One electron on the bare nuclei of C₄H₉N (SMILES CNC1CC1)

The 14 nuclei of C₄H₉N are fixed by this idealized Z-matrix, in bohr and degrees:
C1
N2 C1 2.75
C3 N2 2.75 C1 112
C4 C3 2.85 N2 118 C1 −160
C5 C4 2.85 C3 60 N2 110
H6 C1 2.05 N2 110 C3 180
H7 C1 2.05 N2 111 C3 −60
H8 C1 2.05 N2 111 C3 60
H9 N2 1.95 C1 109 H6 −60
H10 C3 2.05 N2 115 C1 60
H11 C4 2.05 C3 119 C5 −105
H12 C4 2.05 C3 118 C5 110
H13 C5 2.05 C3 118 C4 110
H14 C5 2.05 C3 118 C4 −110
One nonrelativistic electron in ℝ³ has H = −½Δ − Σ Zᵢ/rᵢ in atomic units. We enclose the deepest levels of this ion, C₄H₉N³⁹⁺.

Bounds are rounded outwards (lower ones down, upper ones up). Percentages come from the printed numbers.

Near a nucleus Z, the other 13 attract by Φ + U₁ + U₂ + …, where the multipole Uₗ has the angular mean square (Mₗrˡ)²/(2l+1), so M₁ is the field. Its 1s level should be near e = −Z²/2 − Φ. Distances are shown rounded, but all sums use them unrounded.
C1: Φ = 7/2.75 + 6/4.56 + 6/7.15 + 6/6.30 + 3×1/2.05 + 1/3.85 + 1/5.18 + 1/7.78 + 1/8.74 + 1/6.38 + 1/7.54 ≈ 8.101, so e ≈ −26.101. The fields, 0.93 from N2, 0.29 from C3, 0.24 from H6, 0.24 from H7 and 9 more, combine to M₁ = 1.30; M₂ = 0.305 and M₃ = 0.226.
N2: Φ = 2×6/2.75 + 6/4.80 + 6/4.84 + 1/3.95 + 2×1/3.98 + 1/1.95 + 1/4.07 + 1/5.18 + 1/6.48 + 1/5.21 + 1/6.53 ≈ 9.060, so e ≈ −33.560. The fields, 0.79 from C1, 0.79 from C3, 0.26 from H9, 0.26 from C4 and 9 more, combine to M₁ = 1.12; M₂ = 0.380 and M₃ = 0.230.
C3: Φ = 6/4.56 + 7/2.75 + 2×6/2.85 + 1/6.33 + 2×1/5.07 + 1/3.84 + 1/2.05 + 1/4.24 + 3×1/4.22 ≈ 10.319, so e ≈ −28.319. The fields, 0.93 from N2, 0.74 from C4, 0.74 from C5, 0.29 from C1 and 9 more, combine to M₁ = 0.933; M₂ = 0.449 and M₃ = 0.255.
C4: Φ = 6/7.15 + 7/4.80 + 2×6/2.85 + 1/8.69 + 1/7.88 + 1/7.51 + 1/5.50 + 1/4.14 + 2×1/2.05 + 2×1/4.26 ≈ 8.752, so e ≈ −26.752. The fields, 0.74 from C3, 0.74 from C5, 0.30 from N2, 0.24 from H11 and 9 more, combine to M₁ = 1.52; M₂ = 0.350 and M₃ = 0.194.
C5: Φ = 6/6.30 + 7/4.84 + 2×6/2.85 + 1/8.05 + 1/7.15 + 1/5.89 + 1/6.35 + 1/4.23 + 1/4.18 + 1/4.26 + 2×1/2.05 ≈ 8.886, so e ≈ −26.886. The fields, 0.74 from C3, 0.74 from C4, 0.30 from N2, 0.24 from H13 and 9 more, combine to M₁ = 1.49; M₂ = 0.339 and M₃ = 0.193.

Cutting space into disjoint balls and their exterior, with Neumann conditions, lowers every level. For a nucleus alone in a ball of radius d, the slopes of hydrogen's regular s and p solutions at Zd give floors, in units of Z²: N (d = 0.8) has its first two levels above −0.503×49 and −0.181×49; C (d = 0.9) has its first two levels above −0.504×36 and −0.183×36; H (d = 0.6) has no level under −2.557. In C3's ball the others attract by at most Σ Z/(distance − 0.9) ≈ 6/3.66 + 7/1.85 + 2×6/1.95 + 1/5.43 + 2×1/4.17 + 1/2.94 + 1/1.15 + 1/3.34 + 3×1/3.32, which rounds up to 14.7. The exterior's potential is harmonic, so it is lowest on some ball's surface. For each ball, here are that attraction, the floors under its first two levels, and the floor under the potential on its surface.
ball | others | first | second | surface
C1 | 11.3 | −29.5 | −17.9 | −18.0
N2 | 12.1 | −36.8 | −21.0 | −20.9
C3 | 14.7 | −32.9 | −21.3 | −21.4
C4 | 12.2 | −30.4 | −18.8 | −18.9
C5 | 12.4 | −30.6 | −19.0 | −19.1
H9 (the worst H) | 12.8 | −15.4 | – | −14.5
So at most 5 levels lie under ρ = −21.4, set by C3's surface, and the ground energy is at least −36.8, against −800 for the united atom.

With that count, Temple's lower bound lies about σ²/(−21.4 − e) under the energy of a trial function with variance σ². A plain 1s has σ² ≈ M₁²/Z² + 9M₂²/2Z⁴ + 45M₃²/Z⁶. The factor 1 + Σ Uₗ(1/(lZ²) + r/((l+1)Z)), over l ≤ L, cancels those multipoles and gains about 9M₁²/4Z⁴ + 15M₂²/2Z⁶ + 525M₃²/8Z⁸.
C1: σ² ≈ 1.30²/36 + 0.305²/288 + 0.226²/1037 ≈ 0.047, and with every remainder bounded it is at most 0.049, costing 0.049/4.70 = 0.010. Polarizing gains 0.0029 + 1.5×10⁻⁵ + 2.0×10⁻⁶, and leaves σ² ≤ 0.00071, 0.00017, 0.00011 for L = 1, 2, 3.
N2: σ² ≈ 1.12²/49 + 0.380²/534 + 0.230²/2614 ≈ 0.026, and with every remainder bounded it is at most 0.026, costing 0.026/12.2 = 0.0021. Polarizing gains 0.0012 + 9.2×10⁻⁶ + 6.0×10⁻⁷, and leaves σ² ≤ 0.00032, 3.8×10⁻⁵, 1.3×10⁻⁵ for L = 1, 2, 3.
C3: σ² ≈ 0.933²/36 + 0.449²/288 + 0.255²/1037 ≈ 0.025, and with every remainder bounded it is at most 0.026, costing 0.026/6.92 = 0.0038. Polarizing gains 0.0015 + 3.2×10⁻⁵ + 2.5×10⁻⁶, and leaves σ² ≤ 0.00080, 0.00011, 2.7×10⁻⁵ for L = 1, 2, 3.
C4: σ² ≈ 1.52²/36 + 0.350²/288 + 0.194²/1037 ≈ 0.065, and with every remainder bounded it is at most 0.066, costing 0.066/5.35 = 0.012. Polarizing gains 0.0040 + 2.0×10⁻⁵ + 1.5×10⁻⁶, and leaves σ² ≤ 0.00094, 0.00020, 0.00016 for L = 1, 2, 3.
C5: σ² ≈ 1.49²/36 + 0.339²/288 + 0.193²/1037 ≈ 0.062, and with every remainder bounded it is at most 0.063, costing 0.063/5.49 = 0.011. Polarizing gains 0.0039 + 1.8×10⁻⁵ + 1.5×10⁻⁶, and leaves σ² ≤ 0.00087, 0.00019, 0.00015 for L = 1, 2, 3.

Lehmann's method treats the 5 functions together: if (H−λ)(H−ρ) is negative on the span of m of them, m levels lie between λ and ρ. Terms between sites are bounded by Cauchy–Schwarz. This and Ritz's upper bounds take 0.7 s of interval arithmetic. The table has each level's enclosure without polarization, its widths before rounding as L grows, and the best enclosure.
level | near | L=0 | widths at L=1, 2, 3 | best | width/Φ
1 | N2 | [−33.5618, −33.5596] | 3×10⁻⁵, 3×10⁻⁶, 1×10⁻⁶ | [−33.5607802, −33.5607791] | 1×10⁻⁵%
2 | C3 | [−28.3229, −28.3192] | 0.0001, 2×10⁻⁵, 4×10⁻⁶ | [−28.320779, −28.320774] | 5×10⁻⁵%
3 | C5 | [−26.898, −26.886] | 0.0002, 3×10⁻⁵, 3×10⁻⁵ | [−26.88993, −26.88990] | 0.0003%
4 | C4 | [−26.765, −26.751] | 0.0002, 4×10⁻⁵, 3×10⁻⁵ | [−26.75603, −26.75599] | 0.0005%
5 | C1 | [−26.112, −26.101] | 0.0001, 3×10⁻⁵, 2×10⁻⁵ | [−26.10437, −26.10434] | 0.0004%

The C levels spread over at least 2.21, from C3 up to C1. To more digits C4's e is in [−26.7519308, −26.7519307], so level 4 lies between 0.00405 and 0.00410 below it. The balls' −36.8 was 9.7% too low.